A donor in a parabolic dot and a tilted magnetic field

The dot has frequency 0.5 along an axis at sin²θ = 0.5 to z, and 0.25 across it, and B = 1 lies along z. In effective atomic units and without spin, H = ½(p + A)² + (5/64)x² + 0.03125y² + (5/64)z² + 0.09375xz − 1/r, with A = (−½y, ½x, 0). Enclose E, the lowest level with odd parity under inversion, in the 3D continuum.

Bounds, including intermediate ones, are rounded outwards (lower ones down, upper ones up), and each ε up to which W ≥ 0 is proved is rounded down. Gaps and percentages come from the printed numbers.

Expanded, H = H₀ − 1/r with H₀ = ½p² + (13/64)x² + (5/32)y² + (5/64)z² + 0.09375xz + ½L_z. Its normal modes have Ω⁶ − 1.375Ω⁴ + (49/256)Ω² − 1/1024 = 0, or Ω = 0.07282378, 0.3887307 and 1.103895, with one quantum of 0.07282378 for the odd parity. So its spectrum in the sector starts at E₀ ≈ 0.8555.

By the diamagnetic inequality, 0.385(p + A)² − 1/r ≥ −0.5/0.77. The rest of H is at least 0.3403, so E ≥ −0.3091. Giving 0.095p² to the attraction puts its level n = 2 at −0.125/0.19. Then H₀ − 0.095p² has Ω⁶ − 1.20875Ω⁴ + 0.131445Ω² − 1.32495e-5 = 0, or Ω = 0.0100445, 0.347430 and 1.04304, with one quantum of 0.0100445 for the odd parity, so it's at least 0.7103. Together, E ≥ 0.0524. From above, the trial function r e^(−λr) with nℓ, m = 2p, −1 has ⟨H⟩ = 0.5λ² − 0.5λ − 0.5 + (153/128)/λ², and λ = 1.4 gives E ≤ 0.3899.

To prove E ≥ ε, show that H − ε has no negative eigenvalue. For a share t of the kinetic energy, write H − ε = [t(p² + λ²)/2 − 1/r] + W. The bracket is diagonal in the Sturmians, which are Coulomb functions with the common exponent λ and ⟨1/r⟩ = 1. Its entries are tλn − 1, with n = radial nodes + ℓ + 1, so only the first few are negative. If W ≥ 0, then W ≥ WP(PWP)⁻¹PW for any projector P (Aronszajn), and with P on a few Sturmians that leaves a finite matrix.

Now P takes all Sturmians with n ≤ N. The upper bound is Rayleigh–Ritz's in the same shells, with its own λ, and both are checked in interval arithmetic.
N | functions | λ | t | lower | upper | gap/binding | seconds, given λ
2 | 3 | 2.2 | 0.193 | 0.237 | 0.39 | 0.26 | 0.03
3 | 6 | 2.2 | 0.185 | 0.267 | 0.316 | 0.085 | 0.05
4 | 16 | 2.5 | 0.1508 | 0.2737 | 0.290 | 0.028 | 0.03
6 | 47 | 2.5 | 0.1499 | 0.27737 | 0.2793 | 0.0033 | 0.1
8 | 104 | 2.5 | 0.1498 | 0.27802 | 0.278220 | 3.5e-4 | 0.3
11 | 250 | 3 | 0.1107 | 0.2781511 | 0.2781568 | 9.9e-6 | 1
14 | 511 | 3 | 0.1107 | 0.27815571 | 0.27815585 | 2.4e-7 | 6
With E₀ ≈ 0.855548749, the binding energy obeys 0.57739289 ≤ E₀ − E ≤ 0.57739304, and relative gaps use its lower end. The earlier lower bounds fall short of the best upper one by 102% (diamagnetic inequality) and 39% (shared kinetic energy). For a host like GaAs (mass 0.067, permittivity 12.5) the energy unit is 11.7 meV, so this level lies about 6.76 meV below E₀ at 6.75 T.

Keeping only the lowest angular momenta, at N = 8 and the same λ, with t searched afresh:
max ℓ | its weight in ψ at N = 14 (uncertified) | lower | upper
1 | 0.9749 | 0.2752 | 0.299
3 | 0.0244 | 0.27775 | 0.27913
5 | 6.4e-4 | 0.27801 | 0.278249

At N = 8 and λ = 2.5, a small t leaves more Sturmians with tλn < 1, and a large t makes W ≥ 0 fail sooner:
t | 1/(tλ) | W ≥ 0 is proved up to ε = | lower
0.01 | 40.0 | 0.8174 | none found
0.04 | 10.0 | 0.7027 | none found
0.08 | 5.00 | 0.5490 | 0.2768
0.1498 | 2.67 | 0.27802 | 0.27802
0.17 | 2.35 | 0.1981 | 0.1980

The best Ritz function's moments (uncertified), with the first trial's in brackets, are ⟨1/r⟩ ≈ 0.629 (0.700), ⟨x²⟩ ≈ 1.24 (1.53), ⟨y²⟩ ≈ 1.56 (1.53), ⟨z²⟩ ≈ 1.04 (0.765), ⟨xz⟩ ≈ −0.339 (0) and ⟨L_z⟩ ≈ −0.999 (−1.00).

Other levels, bounded the same way:
sector | level | lower | upper | level − E ≥ | ≤
even ℓ | 1 | −0.23051 | −0.23048 | −0.50867 | −0.50863

Varying B:
B | E₀ | binding at least | at most
0.35 | 0.6968 | 0.47169 | 0.47170
0.7 | 0.7579 | 0.52716 | 0.52717
1 | 0.8555 | 0.57739 | 0.57740
1.4 | 1.015 | 0.63972 | 0.63976